How small can Ni¹¹⁺ be?

Ni¹¹⁺ (chlorine-like nickel) has 17 electrons and a fixed nucleus, with H = Σᵢ(−½∇ᵢ² − 28/rᵢ) + W (continuum, nonrelativistic, atomic units), where W sums 1/rᵢⱼ over 136 pairs. What do bounds on energies prove about ⟨Σrᵢ⟩, ⟨Σrᵢ²⟩ and ⟨Σ1/rᵢ²⟩ in an exact ground state, of energy E?

Bounds are rounded outwards (lower ones down, upper ones up), as are the two percentages that pin ⟨Σ1/rᵢ²⟩. The gap and percentages come from the printed numbers.

The Hartree–Fock determinant [Ne] 3s² 3p⁵ ²P° gives E ≤ −1458.3. So for an observable A and any number t, a lower bound L on H + tA gives, in the ground state, t⟨A⟩ ≥ L − E ≥ L + 1458.3. Smearing the 17 electrons to Gaussians of width s lowers their repulsion, and their difference from a screening charge (charges q shaped like exp(−r²/a²)) has a positive Coulomb energy. Dropping that square gives Onsager's inequality W ≥ Σᵢu(rᵢ) − D, with u(r) = maxₛ[Σq erf(r/√(a² + s²))/r − 1/(√(2π)s)] and D = ΣΣqq′/√(π(a² + a′²)). That leaves independent electrons, whose lowest levels we add up. At t = 0, (q, a) = (2, 0.057), (6.8, 0.18), (8.1, 0.57) gives D ≤ 393.57 (the unrounded sum of self-energies near 28.0, 102, 45.9 and cross terms near 81.3, 31.9, 104). At a few radii, with one term for each Gaussian and the smeared electron's self-energy last, adding the terms as rounded:

r | best s | u(r) | screened charge 28 − ru
0.05 | 0.043 | 27.1 + 40.5 + 15.9 − 9.3 = 74.2 | 24.3
0.1 | 0.060 | 18.3 + 37.0 + 15.8 − 6.6 = 64.5 | 21.6
0.2 | 0.096 | 9.9 + 28.4 + 15.2 − 4.2 = 49.3 | 18.1
0.5 | 0.22 | 3.99 + 13.43 + 12.20 − 1.81 = 27.81 | 14.1
1 | 0.44 | 2.00 + 6.78 + 7.70 − 0.91 = 15.57 | 12.4

Lower bounds on the filled levels of −½∇² − 28/r + u are 1s² −318.82, 2s² −49.99, 2p⁶ −45.91, 3s² −14.99, 3p⁵ −13.63, so E ≥ −1111.21 − 393.57 ≥ −1504.8. That gap, 46.5 or 3.2% of the upper bound's size, gets divided by t, so t can't be small, while a large t distorts the atom.

The virial theorem puts the kinetic energy at T ≤ 1504.8. Hardy's inequality gives ⟨Σ1/rᵢ²⟩ ≤ 8T ≤ 12039. Filling oscillator shells, 2 × 1.5 + 6 × 2.5 + 9 × 3.5 = 49.5, gives ⟨Σrᵢ²⟩ ≥ 49.5²/2T ≥ 0.81. Filling hydrogenic ones gives ⟨Σ1/rᵢ⟩ ≤ 2√((2/2 + 8/8 + 7/18)T) ≤ 120, so ⟨Σrᵢ⟩ ≥ 17²/120 ≥ 2.40. Adding tA to the one-electron potential, and refitting the screening, gives, around the best t:

A | t | L | ⟨A⟩
Σ1/rᵢ² | −0.02 | −1588.2 | ≤ 6495
Σ1/rᵢ² | −0.05 | −1753.3 | ≤ 5900
Σ1/rᵢ² | −0.1 | −2308.8 | ≤ 8505
Σ1/rᵢ² | 0.03 | −1404.4 | ≥ 1796
Σ1/rᵢ² | 0.07 | −1300.4 | ≥ 2255
Σ1/rᵢ² | 0.15 | −1151.9 | ≥ 2042
Σrᵢ | 20 | −1387.6 | ≥ 3.53
Σrᵢ | 50 | −1232.1 | ≥ 4.52
Σrᵢ | 100 | −1015.8 | ≥ 4.42
Σrᵢ² | 30 | −1419.5 | ≥ 1.29
Σrᵢ² | 70 | −1343.1 | ≥ 1.64
Σrᵢ² | 150 | −1230.5 | ≥ 1.51

With the term 70r², (q, a) = (1.7, 0.055), (5.8, 0.17), (9.4, 0.34) gives D ≤ 480.05 and, per electron, the lower bounds 1s² −311.58, 2s² −39.29, 2p⁶ −35.90, 3d⁷ 7.74, so H + tA ≥ −862.96 − 480.05 ≥ −1343.1. Hence ⟨Σrᵢ²⟩ ≥ (−1343.1 + 1458.3)/70 ≥ 1.64. Compared with t = 0, this filling has 7 more in 3d, with 2 fewer in 3s and 5 fewer in 3p.

With the term 50r, (q, a) = (1.8, 0.054), (6.8, 0.17), (8.4, 0.39) gives D ≤ 476.89 and, per electron, the lower bounds 1s² −308.07, 2s² −32.50, 2p⁶ −29.60, 3s² 14.60, 3d⁵ 14.87, so H + tA ≥ −755.19 − 476.89 ≥ −1232.1. Hence ⟨Σrᵢ⟩ ≥ (−1232.1 + 1458.3)/50 ≥ 4.52.

The term −0.05/r² lowers the effective l of s states to √(¼ − 0.1) − ½ = −0.11. Then (q, a) = (1.9, 0.048), (6.9, 0.17), (8.1, 0.55) gives D ≤ 414.07 and, per electron, the lower bounds 1s² −418.64, 2s² −58.20, 2p⁶ −47.22, 3s² −16.52, 3p⁵ −13.83, so H + tA ≥ −1339.19 − 414.07 ≥ −1753.3. Hence ⟨Σ1/rᵢ²⟩ ≤ (−1753.3 + 1458.3)/(−0.05) ≤ 5900.

For comparison, per electron in the determinant's (not canonical) orbitals:

subshell | ⟨1/r²⟩ | ⟨r⟩ | ⟨r²⟩
1s | 1523 | 0.0548 | 0.00403
2s | 147 | 0.246 | 0.0714
2p | 48.1 | 0.215 | 0.0566
3s | 28.0 | 0.666 | 0.505
3p | 8.97 | 0.666 | 0.511
sum over all 17 | 3729 | 6.55 | 4.06

So ⟨Σ1/rᵢ²⟩, of which 1s supplies 82%, is pinned between 60% and 159% of the determinant's value. The bound on ⟨Σrᵢ⟩ reaches 69% (from T alone, 37%), and that on ⟨Σrᵢ²⟩, of which 3p supplies 63%, reaches 40% (from T alone, 20%). Neither gets an upper bound, since for t < 0 the energy is unbounded below.